Uncertainty principles compared for a linear-plus-quadratic potential in three dimensions

(a) A particle in three dimensions has H = −∇² + V with V = r²/4 + 9r (ħ²/2m = 1). E₀ is its lowest energy. Find which inequalities for the kinetic energy T bound E₀, and how well.
(b) E₀ is its lowest energy with angular momentum ℓ = 1. The rest is as in (a).
(c) E₀ is its lowest energy with angular momentum ℓ = 2. The rest is as in (a).

Bounds are rounded outwards (lower ones down, upper ones up). Gaps and percentages come from the rounded numbers as printed.

(a) The ground state has no node, so work among radial states. Here ∇²ψ = ψ″ + 2ψ′/r, with weight r².

The radial field r^q has divergence (q + 2)r^(q − 1), so Cauchy–Schwarz gives 4T⟨r^(2q)⟩ ≥ (q + 2)²⟨r^(q − 1)⟩². The power means ⟨r^k⟩^(1/k) grow with k.

Hardy, q = −1. T ≥ (1/4)⟨1/r²⟩, so H ≥ U = r²/4 + 9r + 1/(4r²), and
  r²(U − 103/20) = r⁴/4 + 9r³ − 103r²/20 + 1/4 = (r − 2/5)²(r²/4 + 46r/5 + 67/700) + (363/175)(r − 37/110)² ≥ 0
gives E₀ ≥ 103/20 = 5.15.

Coulomb, q = 0. With s = 1/⟨1/r⟩, T ≥ 1/s², while ⟨r²⟩ ≥ s² and ⟨r⟩ ≥ s. So ⟨H⟩ ≥ F = s²/4 + 9s + 1/s², and
  s²(F − 41/5) = s⁴/4 + 9s³ − 41s²/5 + 1 = (s − 3/5)²(s²/4 + 250s/27 + 25/9) + 11s³/270 + 13s²/300 ≥ 0
gives E₀ ≥ 41/5 = 8.2.

Intermediate, q = 1/2. With s = ⟨r⟩, ⟨1/√r⟩² ≥ 1/s and T ≥ 25/(16s²), while ⟨r²⟩ ≥ s² and ⟨r⟩ = s. So ⟨H⟩ ≥ F = s²/4 + 9s + 25/(16s²), and
  s²(F − 19/2) = s⁴/4 + 9s³ − 19s²/2 + 25/16 = (s − 2/3)²(s²/4 + 28s/3 + 11/6) + (s − 23/27)² + 257/11664 ≥ 0
gives E₀ ≥ 19/2 = 9.5.

Heisenberg, q = 1. With s = √⟨r²⟩, T ≥ 9/(4s²). But ⟨r⟩ ≤ s points the wrong way for 9r, so the minimum of s²/4 + 9s + 9/(4s²), about 10.87, is not shown to be a bound. Numerically it lies above E₀.

Upper bound. The mean energy of any trial state is at least E₀. The state ψ = e^(−a²r²/2) has ⟨rⁿ⁺²⟩/⟨rⁿ⟩ = (n + 3)/(2a²) and ⟨r⟩ = 2/(√π·a), and kinetic energy 3a²/2. So ⟨H⟩ = 3a²/2 + 3/(8a²) + 18/(√π·a), which has a minimum near a = 1.53, and a = 3/2 gives E₀ ≤ 27/8 + 1/6 + 12/√π = 85/24 + 12/√π < 10.312.

So 9.500 ≤ E₀ ≤ 10.312, a gap of 7.9% of the zero-point energy. Numerically (uncertified) E₀ ≈ 10.2821. On the same scale the lower bounds 5.150, 8.200 and 9.500 miss it by 50%, 20% and 7.6%, and the upper by 0.29%.

(b) Writing ψ = rYf(r), with Y a spherical harmonic, makes f a radial function in 5 dimensions, with ∇²f = f″ + 4f′/r and weight r⁴.

The radial field r^q has divergence (q + 4)r^(q − 1), so Cauchy–Schwarz gives 4T⟨r^(2q)⟩ ≥ (q + 4)²⟨r^(q − 1)⟩².

Hardy, q = −1. T ≥ (9/4)⟨1/r²⟩, so H ≥ U = r²/4 + 9r + 9/(4r²), and
  r²(U − 173/16) = r⁴/4 + 9r³ − 173r²/16 + 9/4 = (r − 3/4)²(r²/4 + 75r/8 + 319/320) + (169/80)(r − 93/104)² ≥ 0
gives E₀ ≥ 173/16 > 10.812.

Coulomb, q = 0. With s = 1/⟨1/r⟩, T ≥ 4/s², while ⟨r²⟩ ≥ s² and ⟨r⟩ ≥ s. So ⟨H⟩ ≥ F = s²/4 + 9s + 4/s², and
  s²(F − 13) = s⁴/4 + 9s³ − 13s² + 4 = (s − 1)²(s²/4 + 19s/2 + 7/4) + 4(s − 3/4)² ≥ 0
gives E₀ ≥ 13.

Intermediate, q = 1/2. With s = ⟨r⟩, ⟨1/√r⟩² ≥ 1/s and T ≥ 81/(16s²), while ⟨r²⟩ ≥ s² and ⟨r⟩ = s. So ⟨H⟩ ≥ F = s²/4 + 9s + 81/(16s²), and
  s²(F − 57/4) = s⁴/4 + 9s³ − 57s²/4 + 81/16 = (s − 1)²(s²/4 + 19s/2 + 7/2) + (s − 5/4)² ≥ 0
gives E₀ ≥ 57/4 = 14.25.

Heisenberg, q = 1. With s = √⟨r²⟩, T ≥ 25/(4s²). But ⟨r⟩ ≤ s points the wrong way for 9r, so the minimum of s²/4 + 9s + 25/(4s²), about 15.37, is not shown to be a bound. Numerically it lies above E₀.

Upper bound. The state f = e^(−a²r²/2) has ⟨rⁿ⁺²⟩/⟨rⁿ⟩ = (n + 5)/(2a²) and ⟨r⟩ = 8/(3√π·a), and kinetic energy 5a²/2. So ⟨H⟩ = 5a²/2 + 5/(8a²) + 24/(√π·a), which has a minimum near a = 1.42, and a = 7/5 gives E₀ ≤ 49/10 + 125/392 + 120/(7√π) < 14.891.

So 14.250 ≤ E₀ ≤ 14.891, a gap of 4.3% of the height above the bottom of the well. Numerically (uncertified) E₀ ≈ 14.8608. On the same scale the lower bounds 10.812, 13.000 and 14.250 miss it by 27%, 13% and 4.1%, and the upper by 0.20%.

(c) Writing ψ = r²Yf(r), with Y a spherical harmonic, makes f a radial function in 7 dimensions, with ∇²f = f″ + 6f′/r and weight r⁶.

The radial field r^q has divergence (q + 6)r^(q − 1), so Cauchy–Schwarz gives 4T⟨r^(2q)⟩ ≥ (q + 6)²⟨r^(q − 1)⟩².

Hardy, q = −1. T ≥ (25/4)⟨1/r²⟩, so H ≥ U = r²/4 + 9r + 25/(4r²), and
  r²(U − 3073/200) = r⁴/4 + 9r³ − 3073r²/200 + 25/4 = (r − 11/10)²(r²/4 + 191r/20 + 4877/2000) + (363/125)(r − 469/440)² ≥ 0
gives E₀ ≥ 3073/200 = 15.365.

Coulomb, q = 0. With s = 1/⟨1/r⟩, T ≥ 9/s², while ⟨r²⟩ ≥ s² and ⟨r⟩ ≥ s. So ⟨H⟩ ≥ F = s²/4 + 9s + 9/s², and
  s²(F − 86/5) = s⁴/4 + 9s³ − 86s²/5 + 9 = (s − 6/5)²(s²/4 + 48s/5 + 383/75) + (28/75)(s − 21/10)² ≥ 0
gives E₀ ≥ 86/5 = 17.2.

Intermediate, q = 1/2. With s = ⟨r⟩, ⟨1/√r⟩² ≥ 1/s and T ≥ 169/(16s²), while ⟨r²⟩ ≥ s² and ⟨r⟩ = s. So ⟨H⟩ ≥ F = s²/4 + 9s + 169/(16s²), and
  s²(F − 73/4) = s⁴/4 + 9s³ − 73s²/4 + 169/16 = (s − 4/3)²(s²/4 + 29s/3 + 37/12) + 4(s − 9/8)² + s/27 + 1/54 ≥ 0
gives E₀ ≥ 73/4 = 18.25.

Heisenberg, q = 1. With s = √⟨r²⟩, T ≥ 49/(4s²). But ⟨r⟩ ≤ s points the wrong way for 9r, so the minimum of s²/4 + 9s + 49/(4s²), about 19.33, is not shown to be a bound. Numerically it lies above E₀.

Upper bound. The state f = e^(−a²r²/2) has ⟨rⁿ⁺²⟩/⟨rⁿ⟩ = (n + 7)/(2a²) and ⟨r⟩ = 16/(5√π·a), and kinetic energy 7a²/2. So ⟨H⟩ = 7a²/2 + 7/(8a²) + 144/(5√π·a), which has a minimum near a = 1.36, and a = 4/3 gives E₀ ≤ 56/9 + 63/128 + 108/(5√π) < 18.901.

So 18.250 ≤ E₀ ≤ 18.901, a gap of 3.4% of the height above the bottom of the well. Numerically (uncertified) E₀ ≈ 18.8701. On the same scale the lower bounds 15.365, 17.200 and 18.250 miss it by 19%, 8.9% and 3.3%, and the upper by 0.16%.